A spin-8 Bose gas with collision energies 0, 0, 1, 1, 5, 6, 7, 7, 9: bounds for all particle numbers

N bosons of spin f = 8 share one spatial mode, so each has 17 states. With n_F the number of pairs of total spin F = 0, 2, 4, 6, 8, 10, 12, 14, 16,
H = n₄ + n₆ + 5 n₈ + 6 n₁₀ + 7 n₁₂ + 7 n₁₄ + 9 n₁₆.
Bound the ground-state energy E_N for every N, and the energy per pair e = lim 2E_N/N².

Bounds are rounded outwards (lower ones down, upper ones up), and the certificate's constant and x_F terms down. Gaps and percentages come from the printed numbers, and pair fractions are rounded to sum to 1.

The energy per pair is linear in the fractions x_F of pairs with each F, and any condensate bounds it from above. In one Zeeman state the x_F are squared Clebsch–Gordan coefficients, and the energies are about 9 for |8⟩, 8.032 for |7⟩, 7.801 for |6⟩, 7.416 for |5⟩, 7.031 for |4⟩, 6.115 for |3⟩, 5.759 for |2⟩, 5.478 for |1⟩ and 5.404 for |0⟩. The lowest has x = (1/17, 24/323, 324/4199, 600/7429, 490/5681, 3528/37145, 23716/215441, 163592/1151495, 1840410/6678671). Among all superpositions of two Zeeman states, the following have the two lowest interior minima. The state √p |8⟩ + √(1 − p) |−8⟩ has at most 9 p² + 9 (1 − p)² + 1.154210 p(1 − p), which is at most 4.78856 at p = 1/2. The state √p |8⟩ + √(1 − p) |−7⟩ has at most 9 p² + (249/31) (1 − p)² + 2.720696 p(1 − p), which is at most 4.92188 at p = 0.466. A search over all 17 amplitudes finds nothing below the best of these, so e ≤ 4.78856, with x ≈ (0.0588, 0.2064, 0.1610, 0.0607, 0.0119, 0.0012, <10⁻⁴, <10⁻⁴, 0.5000).

For k = 1, …, 16, the rank-k multipole's square, N + 2 Σ R_k(F) n_F with the 6j symbol R_k(F) = 17{8 8 F; 8 8 k}, isn't negative. So G_k = Σ R_k(F) x_F ≥ −1/(N − 1), which tends to 0. Minimizing over the x_F under such conditions bounds e from below. Start from e ≥ 0 at x₀ = 1, and each time impose the violated one that gains most. Only the closest runners-up are named, and bounds come from the unrounded minima.
1. G₁ = (−72 x₀ − 69 x₂ − 62 x₄ − 51 x₆ − 36 x₈ − 17 x₁₀ + 6 x₁₂ + 33 x₁₄ + 64 x₁₆)/72 is −1 there. Imposing G₁ ≥ 0 gives e ≥ 4.54782, at x₆ = 64/115 and x₁₆ = 51/115. In its place, G₃ (which was −1.0) would give 0.80092, G₅ (which was −1.0) would give 0.53828 and G₁₅ (which was −1.0) would give 0.27777.
2. G₉ = (−17480 x₀ + 5175 x₂ + 690 x₄ − 3915 x₆ + 5084 x₈ − 5309 x₁₀ + 5110 x₁₂ + 2761 x₁₄ + 64 x₁₆)/17480 is −0.123 there. Imposing G₉ ≥ 0 gives e ≥ 4.60365, at x₂ ≈ 0.221, x₆ ≈ 0.301 and x₁₆ ≈ 0.478. In its place, G₁₃ (which was −0.11) would give 4.59278, G₁₂ (which was −0.12) would give 4.59158 and G₇ (which was −0.10) would give 4.58506.
3. G₁₂ ≈ x₀ − 0.4939 x₂ + 0.3465 x₄ − 0.2138 x₆ − 0.008 x₈ + 0.343 x₁₀ + 0.0961 x₁₂ + 0.0055 x₁₄ + 4×10⁻⁵ x₁₆ is −0.17 there. Imposing G₁₂ ≥ 0 gives e ≥ 4.70262, at x₀ ≈ 0.077, x₂ ≈ 0.074, x₆ ≈ 0.207 and x₁₄ ≈ 0.642. In its place, G₁₀ (which was −0.12) would give 4.63696.
4. G₁₃ ≈ −x₀ + 0.3969 x₂ − 0.095 x₄ − 0.202 x₆ + 0.354 x₈ + 0.202 x₁₀ + 0.0282 x₁₂ + 0.001 x₁₄ + 5×10⁻⁶ x₁₆ is −0.0888 there. Imposing G₁₃ ≥ 0 gives e ≥ 4.74958, at x₀ ≈ 0.097, x₂ ≈ 0.268, x₄ ≈ 0.102, x₁₄ ≈ 0.075 and x₁₆ ≈ 0.458. In its place, G₃ (which was −0.39) would give 4.73944.
5. G₃ = (−1596 x₀ − 1211 x₂ − 469 x₄ + 301 x₆ + 714 x₈ + 505 x₁₀ − 231 x₁₂ − 735 x₁₄ + 784 x₁₆)/1596 is −0.140 there. Imposing G₃ ≥ 0 gives e ≥ 4.76142, at x₀ ≈ 0.0508, x₂ ≈ 0.2032, x₄ ≈ 0.1816, x₆ ≈ 0.0625 and x₁₆ ≈ 0.5019. In its place, G₅ (which was −0.10) would give 4.75912.
6. G₁₄ ≈ x₀ − 0.182 x₂ − 0.2851 x₄ + 0.3483 x₆ + 0.2886 x₈ + 0.0667 x₁₀ + 0.0055 x₁₂ + 0.0001 x₁₄ + 5×10⁻⁷ x₁₆ is −0.0162 there. Imposing G₁₄ ≥ 0 gives e ≥ 4.78836, at x₀ ≈ 0.059, x₂ ≈ 0.206, x₄ ≈ 0.161, x₆ ≈ 0.061, x₈ ≈ 0.012, x₁₀ ≈ 0.001 and x₁₆ ≈ 0.500. In its place, G₁₀ (which was −0.0021) would give 4.76590.
All 16 now hold. As Σ x_F = 1,
x₄ + x₆ + 5 x₈ + 6 x₁₀ + 7 x₁₂ + 7 x₁₄ + 9 x₁₆ ≥ 4.788362 + 4.27875 G₁ + 0.0606164 G₉ + 2.94199 G₁₂ + 4.2397 G₁₃ + 0.830467 G₃ + 1.67918 G₁₄ + 1.545758 x₁₂ + 0.602587 x₁₄,
so for every N, 4.788362 N(N − 1) − 14.0307034 N ≤ 2E_N ≤ 4.78856 N(N − 1). This certificate is rounded.

Unrounded, the best condensate has, for k ≤ 8, G₁ = 0, G₂ ≈ 0.70, G₃ = 0, G₄ ≈ 0.30, G₅ = 0, G₆ ≈ 0.079, G₇ = 0, G₈ ≈ 0.012. With its energy rounded up to 4.78856, the excess of 0.000198 over 4.788362 comes from the certificate's terms (multiplier times value in the unrounded state), led by 2.94199·3.51×10⁻⁵ for G₁₂ (52%) and 1.545758·5.16×10⁻⁵ for x₁₂ (40%). The other 8% is rounding and smaller terms.

Any q of the bosons have at least the q-particle ground energy, so that energy per pair also bounds e. It can be taken for the plain H, or after subtracting the best multiples of the G_k.
q | levels | e ≥, plain | e ≥, with G_k | gap | time
2 | 9 | 0.00000 | 4.78836 | 0.017% | 2 ms
3 | 41 | 2.91290 | 4.78836 | 0.017% | 0.3 s
4 | 177 | 3.13381 | 4.78838 | 0.016% | 2 s
Gaps are shares of 908/153 − 4.78856, the gain over the mean pair energy. So 4.78838 ≤ e ≤ 4.78856, with the lower bound from the row q = 4, whose own certificate isn't printed. With the energy capped at that upper bound, the linear program proves that the optimal condensate has 0.058 ≤ x₀ and a spin per boson, √(72 G₁), of at most 0.06.

At finite N, the bounds on E_N are:
N | ≥ (same certificate) | ≥ (linear program at this N) | ≤ (diagonalization) | ≤ (condensate)
4 | 0.6 | 17.2 | 18.9 | 28.8
5 | 12.8 | 32.9 | 37.6 | 47.9
6 | 29.7 | 53.1 | 57.0 | 71.9
8 | 77.9 | 107.4 | 114.2 | 134.1